A strict-correlation bound on the ground state of three electrons hopping on 5 sites of a triangular lattice

A finite lattice model has three spin-polarized electrons, at most one per site. Along two unit vectors at 60°, the sites are A (1,0), B (2,0), C (0,1), D (1,1), E (0,2):

   A B
  C D
   E

The gate-screened pair energy 200(1/r − 1/√(r² + 16)) is rounded to w = 151, 70, 55 at squared distances r² = 1, 3, 4. An attraction −w to each of A, B and D (−220 on the site itself) gives the rounded site energies v = A −522, B −522, C −372, D −522, E −276. With n_i counting the particles on site i, the Hamiltonian is Ĥ = T + Σ v_i n_i + W, where W is the total repulsion and T hops with amplitude −t = −15 along the bonds AB, AC, AD, BD, CD, CE, DE. E₀ is its lowest eigenvalue.

Bounds are rounded outwards (lower ones down, upper ones up). Gaps come from the printed numbers.

The pair energies are
    B   C   D   E
A 151 151 151  70
B      70 151  55
C         151 151
D             151

Upper bounds. Without hopping, the best configuration (list of occupied sites) is ABD, with repulsion 151 + 151 + 151 = 453 and site energy −1566, so E₀ ≤ −1113. A trial vector from diagonalizing 10 states gives E₀ ≤ −1122.3006, with ⟨n⟩ = A 0.98, B 1.00, C 0.07, D 0.91, E 0.05 (rounding makes them total 3.01). Gaps are relative to the 9.3006 that hopping gains.

Lower bounds. For any potential u, Ĥ = (T + Σ (v_i + u_i) n_i) + (W − Σ u_i n_i). The first part describes free fermions, and is at least the sum of its lowest filled levels, which are rounded down here. The second is classical, and is at least its minimum over the 10 configurations.
1. Take u = 0. The filled levels sum to −554.0628 − 508.3806 − 507.3678 = −1569.8112. The classical minimum is 276, at ABE (tied with BCE). So E₀ ≥ −1293.8112 (gap 1844%).
2. Take u = −v, which leaves bare hopping. The filled levels sum to −44.0315 − 9.2706 + 6.9389 = −46.3632. The classical minimum is 453 − 1566 = −1113, at ABD. So E₀ ≥ −1159.3632 (gap 398%).
3. Take the mean field of the trial occupations, Σ_{j≠i} w_ij ⟨n_j⟩, rounded and shifted: u = (30, 21, 91, 45, 0). The filled levels sum to −523.1599 − 482.2799 − 467.8998 = −1473.3396. The classical minimum is 276 − 112 = 164, at BCE. So E₀ ≥ −1309.3396 (gap 2011%).
4. Maximize over u, which is Kohn–Sham theory with the strictly correlated functional, and round: u = (177, 96, 96, 177, 0). The filled levels sum to −432.5556 − 360.9893 − 331.8657 = −1125.4106. The classical minimum is 372 − 369 = 3, at ABC (tied with ABD, ABE, ACD and BCD). So E₀ ≥ −1122.4106 (gap 1.2%).

Before u is rounded, mixtures of the free ground states and of the classical minima share one density, A 0.97, B 1.00, C 0.07, D 0.90, E 0.06 (uncertified). The determinant of the filled levels is itself a trial state, with energy at most −1122.2. The gap of 0.1100 has two sources: the trial vector lies 0.0433 above step 4's sum of levels and 0.0667 above its classical minimum. Five of the vector's likeliest configurations are
configuration | repulsion W | Σu | W − Σu above its minimum | probability
ABD | 151 + 151 + 151 = 453 | 450 | 0 | 0.8815
ABE | 151 + 70 + 55 = 276 | 273 | 0 | 0.0525
ABC | 151 + 151 + 70 = 372 | 369 | 0 | 0.0406
BCD | 70 + 151 + 151 = 372 | 369 | 0 | 0.0230
ACD | 151 + 151 + 151 = 453 | 450 | 0 | 0.0013

Changing the hopping, with u optimized anew and each gap relative to that hopping's gain:
t | E₀ ≥, with u = 0 | E₀ ≥, best u | E₀ ≤ | gap
3 | −1290.2 | −1113.390643 | −1113.390448 | 0.050%
10 | −1291.8 | −1117.2701 | −1117.2468 | 0.55%
15 | −1293.9 | −1122.4106 | −1122.3006 | 1.2%
30 | −1305.0 | −1147.25 | −1146.09 | 3.5%
100 | −1432.1 | −1331.36 | −1319.79 | 5.6%
300 | −1993.7 | −1927.88 | −1906.07 | 2.8%